A donor with mass ratio 0.25 in a magnetic field of 1.5: a moment bootstrap for the energy, and which identities to add

An electron moves at distance r from a charge 1 fixed at the origin, and at distance ρ from the z axis. Its mass is 0.25 along z and 1 across, so throughout, the z terms of ∇² and of products of gradients are divided by 0.25. A magnetic field of strength 1.5 is parallel to z. In the symmetric gauge, and with spin left out, it adds 1.5²/8 times the squared distance from the axis. E is the lowest level with angular momentum 0 about the z axis. In the crystal's effective atomic units
  H = −∇²/2 + V, with V = 9ρ²/32 − 1/r.
A large variational calculation gives E ≈ 0.121038 (computed), and the continuum starts at 0.75. The task is to prove a lower bound without a basis set.

The configurations are 0 ≤ ρ ≤ r. The lowest state is unique and has no nodes, so it is a function of r and ρ. With Δ = ∇²,
  |∇r|² = 4 − 3ρ²/r², |∇ρ|² = 1, ∇r·∇ρ = ρ/r, Δr = 2/r + 3ρ²/r³, Δρ = 1/ρ.

Let ψ be the lowest state, ⟨X⟩ the mean of X with weight |ψ|², and g = ∇ ln ψ. For any function f, ⟨f(H − E)⟩ = 0, which after integrating by parts reads
  ⟨f|g|²/2 + f(V − E) − Δf/4⟩ = 0.
For any vector field Y, integrating by parts gives
  ⟨Y·g + div Y/2⟩ = 0,
where div(h∇v) = ∇h·∇v + hΔv. Here Y and ∇f must stay bounded near the charges, have no jumps, and grow at most like a power, so that no boundary term is left. The bootstrap keeps a few of these identities, forgets that they come from a wave function, and allows any probability distribution of the configuration and of g that satisfies them. The bound is the lowest energy of any allowed distribution. An identity that this distribution already satisfies can't improve it alone. One that it violates may not either, if other distributions tie with it. To prove a bound, add the identities with multipliers, so that f and Y become sums, and κ multiplies the virial theorem, ⟨|g|²/2 − V′/2⟩ = 0, where V′ is the derivative of V with respect to a dilation, which multiplies each term by its degree in length. Completing the square in g gives
  ⟨f(V − E) − κV′/2 − Δf/4 + div Y/2 − |Y|²/(2(f + κ))⟩ ≤ 0, provided that f ≥ 0 and f + κ ≥ 0.
So if the function in these brackets is nowhere negative with E₀ in place of E, then (E − E₀)⟨f⟩ ≥ 0, and E ≥ E₀. “Proved” means that this was verified rigorously for all configurations by Bernstein subdivision. Proved bounds are rounded down, and the gaps and their percentages come from the bounds and E as printed. Limits are for ε → 0⁺, and a vanishing probability can still add to a mean that is large there. The distributions are rounded, so they meet even the kept identities only to within about 3% of their terms.

Each round scans a list of 17 simple identities for single additions, taking each f with its matching Y. It also looks for groups, by adding all the identities up to some degree and, if they gain, dropping the least useful in turn. It sets aside additions that gain too little, are numerically doubtful, or would bring more than 6 new identities or 17 in all. Of the rest it keeps the one with the largest estimate of ln(old gap/new gap)/(n + 1), even if another has a better bound. Here n is the number of identities added, and the gap is to the computed E. Any other additions shown are picked afterwards, and only if their bounds are worse and don't nearly tie. The tests on the distributions also come afterwards, and play no part in the choice.

Start with (1) and (2):
  (1) f = 1: ⟨|g|²⟩/2 + 9⟨ρ²⟩/32 − ⟨1/r⟩ − E = 0.
  (2) Y = ∇r: ⟨∇r·g⟩ + ⟨1/r⟩ + 3⟨ρ²/r³⟩/2 = 0.
With f = 1 and Y = ∇r, E ≥ −2 is proved, which leaves a gap of 2.1 to the computed E.
The allowed distribution with the lowest energy is about this one (computed), which no wave function has:
  probability 1 at r = 2, ρ = 0 (along the axis), with g = −∇r
  probability 3.5ε at r = ε, ρ = 0 (at the origin, along the axis), with g = −∇r

Round 1. Some of the candidate identities, tested on this distribution with E = −2:
  (3) Y = ρ∇ρ: ⟨ρ∇ρ·g⟩ + 1 = 0.
    Here the left side is 0 + 1.00 ≈ 1.00.
  (4) f = ρ²: ⟨ρ²|g|²⟩/2 − 1 − ⟨ρ²/r⟩ + 9⟨ρ⁴⟩/32 − E⟨ρ²⟩ = 0.
    Here the left side is 0 − 1.00 + 0 + 0 + 0 ≈ −1.00.
  (5) Y = ρ²∇r: ⟨ρ²∇r·g⟩ + 2⟨ρ²/r⟩ + 3⟨ρ⁴/r³⟩/2 = 0.
    Here the left side is 0 + 0 + 0 ≈ 0.00.
  (6) The virial theorem, from ⟨[H, G]⟩ = 0 for the generator G of dilations: ⟨|g|²⟩/2 − ⟨1/r⟩/2 − 9⟨ρ²⟩/32 = 0.
    Here the left side is 2.00 − 2.00 + 0 ≈ 0.00.
  (7) f = r: ⟨r|g|²⟩/2 − ⟨1/r⟩/2 − 3⟨ρ²/r³⟩/4 − 1 + 9⟨rρ²⟩/32 − E⟨r⟩ = 0.
    Here the left side is 4.00 − 2.00 + 0 − 1.00 + 0 + 4.00 ≈ 5.00.
  (8) Y = r∇r: ⟨r∇r·g⟩ + 3 = 0.
    Here the left side is −8.00 + 3.00 ≈ −5.00.
Adding identities to those kept so far would give (computed):
  (3): E ≥ −1.34
  (4) and (5): no gain (meaning under about 1% of what is left to gain)
  (6): no gain
  (7) and (8): no gain
Keep (3). With f = 1 and Y = ∇r + 0.66ρ∇ρ, E ≥ −1.34 is proved, which leaves a gap of 1.5.
The allowed distribution with the lowest energy is about this one (computed), which no wave function has:
  probability 0.929 at r = 1, ρ = 0 (along the axis), with g = −∇r
  probability 0.071 at r = 5.8, ρ = 4.1 (at 45° to the axis), with g = −∇r − 2.71∇ρ
  probability 3.1ε at r = ε, ρ = 0 (at the origin, along the axis), with g = −∇r

Round 2. Some of the candidate identities, tested on this distribution with E = −1.34:
  (6) as above.
    Here the left side is 2.34 − 2.02 − 0.34 ≈ −0.02.
  (4) as above.
    Here the left side is 8.16 − 1.00 − 0.21 + 5.64 + 1.60 ≈ 14.19.
  (5) as above.
    Here the left side is −5.27 + 0.41 + 0.15 ≈ −4.71.
  (7) as above.
    Here the left side is 4.67 − 2.02 − 0.005 − 1.00 + 1.95 + 1.80 ≈ 5.40.
  (8) as above.
    Here the left side is −5.53 + 3.00 ≈ −2.53.
  (9) f = r²: ⟨r²|g|²⟩/2 − 3 − ⟨r⟩ + 9⟨r²ρ²⟩/32 − E⟨r²⟩ = 0.
    Here the left side is 18.2 − 3.0 − 1.3 + 11.3 + 4.4 ≈ 29.6.
  (10) Y = r²∇r: ⟨r²∇r·g⟩ + 5⟨r⟩ − 3⟨ρ²/r⟩/2 = 0.
    Here the left side is −14.3 + 6.7 − 0.3 ≈ −7.9.
Adding identities to those kept so far would give (computed):
  (6): no gain
  (4) and (5): E ≥ −0.57
  (7) and (8): E ≥ −0.85
  (9) and (10): E ≥ −0.94
Keep (4) and (5). Leaving one of them out would give, for example (computed):
  (4) alone: E ≥ −0.75
With f = 1 + 0.5ρ² and Y = (1 − 0.33ρ²)∇r + 1.93ρ∇ρ, E ≥ −0.58 is proved, which leaves a gap of 0.70.
One more round was tried, but did not end in a better proved bound.

With 5 identities, the gap is 33% of the first one.